When does a star of 3 + 30 + 2 relativistic bosons with masses 1, 2 and 6 collapse?

In the 3D continuum, H = Σ √(pᵢ² + mᵢ²) − GΣ mᵢmⱼ/rᵢⱼ, with ħ = c = 1. The bosons are 3 of mass 1 (A), 30 of mass 2 (B) and 2 of mass 6 (C). Bound G*, the coupling beyond which H has no lower bound.

Final and intermediate bounds are rounded outwards (lower ones down, upper ones up), with each t rounded up. Gaps come from the printed bounds.

1. Sharing out the pairs. By Kato's inequality, √(p² + m²) ≥ |p| ≥ 2/(πr) about any point. Split each pair's attraction between its two ends, and call a particle's total its load. Then H ≥ 0 if G times every load is at most 2/π. In units of G, the strengths total 3 for AA, 1740 for BB, 36 for CC, 180 for AB, 36 for AC and 720 for BC.
Split evenly, each A carries (3 + 0.5·180 + 0.5·36)/3 = 37, B carries (1740 + 0.5·180 + 0.5·720)/30 = 73 and C carries (36 + 0.5·36 + 0.5·720)/2 = 207. So G* ≥ 2/(π·207) ≥ 0.00307.
If A takes all of AB, A takes all of AC and B takes 0.83 of BC, each A carries (3 + 180 + 36)/3 = 73, B carries (1740 + 0.83·720)/30 = 77.92 and C carries (36 + 0.17·720)/2 = 79.2. So G* ≥ 2/(π·79.2) ≥ 0.00803.

2. A collapsing state. √(p² + m²) ≤ |p| + m, and e^(−ar) has ⟨|p|⟩ = 8a/(3π). Clouds from e^(−ar) and e^(−br) have ⟨1/r₁₂⟩ = ab(a² + 3ab + b²)/(a + b)³, which is 5a/8 at a = b. Put A in e^(−λr), B in e^(−2λr) and C in e^(−4λr). The kinetic energy is at most the rest mass plus 568λ/(3π). The attraction is Gλ times 3·5·1/8 + 1740·5·2/8 + 36·5·4/8 + 180·2·(1² + 3·2 + 2²)/3³ + 36·4·(1² + 3·4 + 4²)/5³ + 720·2·4·(2² + 3·2·4 + 4²)/6³ ≥ 3620.2. If that wins, ⟨H⟩ → −∞ as λ grows, so G* ≤ 568/(3π·3620.2) ≤ 0.01665.

Result: 0.00803 ≤ G* ≤ 0.01665. Relative to the upper bound, 0.01665, the gaps are 81.6% (even split) and 51.8% (tuned split).

Below collapse, use √(p² + m²) ≥ t|p| + m√(1 − t²) with t ≥ πG·load/2, so that t|p| cancels each load. From above, ⟨√(p² + m²)⟩ ≤ √(⟨p²⟩ + m²). At G = 0.006, t = 0.689, 0.735, 0.747 puts the lowest energy above 3·√(1 − 0.689²) + 60·√(1 − 0.735²) + 12·√(1 − 0.747²) ≥ 50.83. Step 2's state at λ = 0.33 puts it below 3·√(0.33² + 1²) + 30·√(0.66² + 2²) + 2·√(1.32² + 6²) − 0.006·0.33·3620.2 ≤ 71.47, against the rest mass 75.

Second case. The bosons are 3 of mass 2 (A), 30 of mass 3 (B) and 2 of mass 4 (C).

1. Sharing out the pairs. In units of G, the strengths total 12 for AA, 3915 for BB, 16 for CC, 540 for AB, 48 for AC and 720 for BC.
Split evenly, each A carries (12 + 0.5·540 + 0.5·48)/3 = 102, B carries (3915 + 0.5·540 + 0.5·720)/30 = 151.5 and C carries (16 + 0.5·48 + 0.5·720)/2 = 200. So G* ≥ 2/(π·200) ≥ 0.003183.
If A takes 0.72 of AB, A takes all of AC and B takes 0.61 of BC, each A carries (12 + 0.72·540 + 48)/3 = 149.6, B carries (3915 + 0.28·540 + 0.61·720)/30 ≤ 150.2 and C carries (16 + 0.39·720)/2 = 148.4. So G* ≥ 2/(π·150.2) ≥ 0.004238.

2. A collapsing state. Put A in e^(−2λr), B in e^(−3λr) and C in e^(−4λr). The kinetic energy is at most the rest mass plus 832λ/(3π). The attraction is Gλ times 12·5·2/8 + 3915·5·3/8 + 16·5·4/8 + 540·2·3·(2² + 3·2·3 + 3²)/5³ + 48·2·4·(2² + 3·2·4 + 4²)/6³ + 720·3·4·(3² + 3·3·4 + 4²)/7³ ≥ 9813.9. If that wins, ⟨H⟩ → −∞ as λ grows, so G* ≤ 832/(3π·9813.9) ≤ 0.008996.

Result: 0.004238 ≤ G* ≤ 0.008996. Relative to the upper bound, 0.008996, the gaps are 64.6% (even split) and 52.9% (tuned split).

At G = 0.003, t = 0.705, 0.708, 0.700 puts the lowest energy above 6·√(1 − 0.705²) + 90·√(1 − 0.708²) + 8·√(1 − 0.700²) ≥ 73.52. Step 2's state at λ = 0.3 puts it below 3·√(0.6² + 2²) + 30·√(0.9² + 3²) + 2·√(1.2² + 4²) − 0.003·0.3·9813.9 ≤ 99.75, against the rest mass 104.

Third case. The bosons are 3 of mass 2 (A), 30 of mass 3 (B) and 2 of mass 10 (C).

1. Sharing out the pairs. In units of G, the strengths total 12 for AA, 3915 for BB, 100 for CC, 540 for AB, 120 for AC and 1800 for BC.
Split evenly, each A carries (12 + 0.5·540 + 0.5·120)/3 = 114, B carries (3915 + 0.5·540 + 0.5·1800)/30 = 169.5 and C carries (100 + 0.5·120 + 0.5·1800)/2 = 530. So G* ≥ 2/(π·530) ≥ 0.001201.
If A takes 0.79 of AB, A takes all of AC and B takes 0.85 of BC, each A carries (12 + 0.79·540 + 120)/3 = 186.2, B carries (3915 + 0.21·540 + 0.85·1800)/30 ≤ 185.3 and C carries (100 + 0.15·1800)/2 = 185. So G* ≥ 2/(π·186.2) ≥ 0.003419.

2. A collapsing state. Put A in e^(−2λr), B in e^(−3λr) and C in e^(−6λr). The kinetic energy is at most the rest mass plus 864λ/(3π). The attraction is Gλ times 12·5·2/8 + 3915·5·3/8 + 100·5·6/8 + 540·2·3·(2² + 3·2·3 + 3²)/5³ + 120·2·6·(2² + 3·2·6 + 6²)/8³ + 1800·3·6·(3² + 3·3·6 + 6²)/9³ ≥ 13147. If that wins, ⟨H⟩ → −∞ as λ grows, so G* ≤ 864/(3π·13147) ≤ 0.006973.

Result: 0.003419 ≤ G* ≤ 0.006973. Relative to the upper bound, 0.006973, the gaps are 82.8% (even split) and 51.0% (tuned split).

At G = 0.002, t = 0.585, 0.583, 0.582 puts the lowest energy above 6·√(1 − 0.585²) + 90·√(1 − 0.583²) + 20·√(1 − 0.582²) ≥ 94.25. Step 2's state at λ = 0.26 puts it below 3·√(0.52² + 2²) + 30·√(0.78² + 3²) + 2·√(1.56² + 10²) − 0.002·0.26·13147 ≤ 112.60, against the rest mass 116.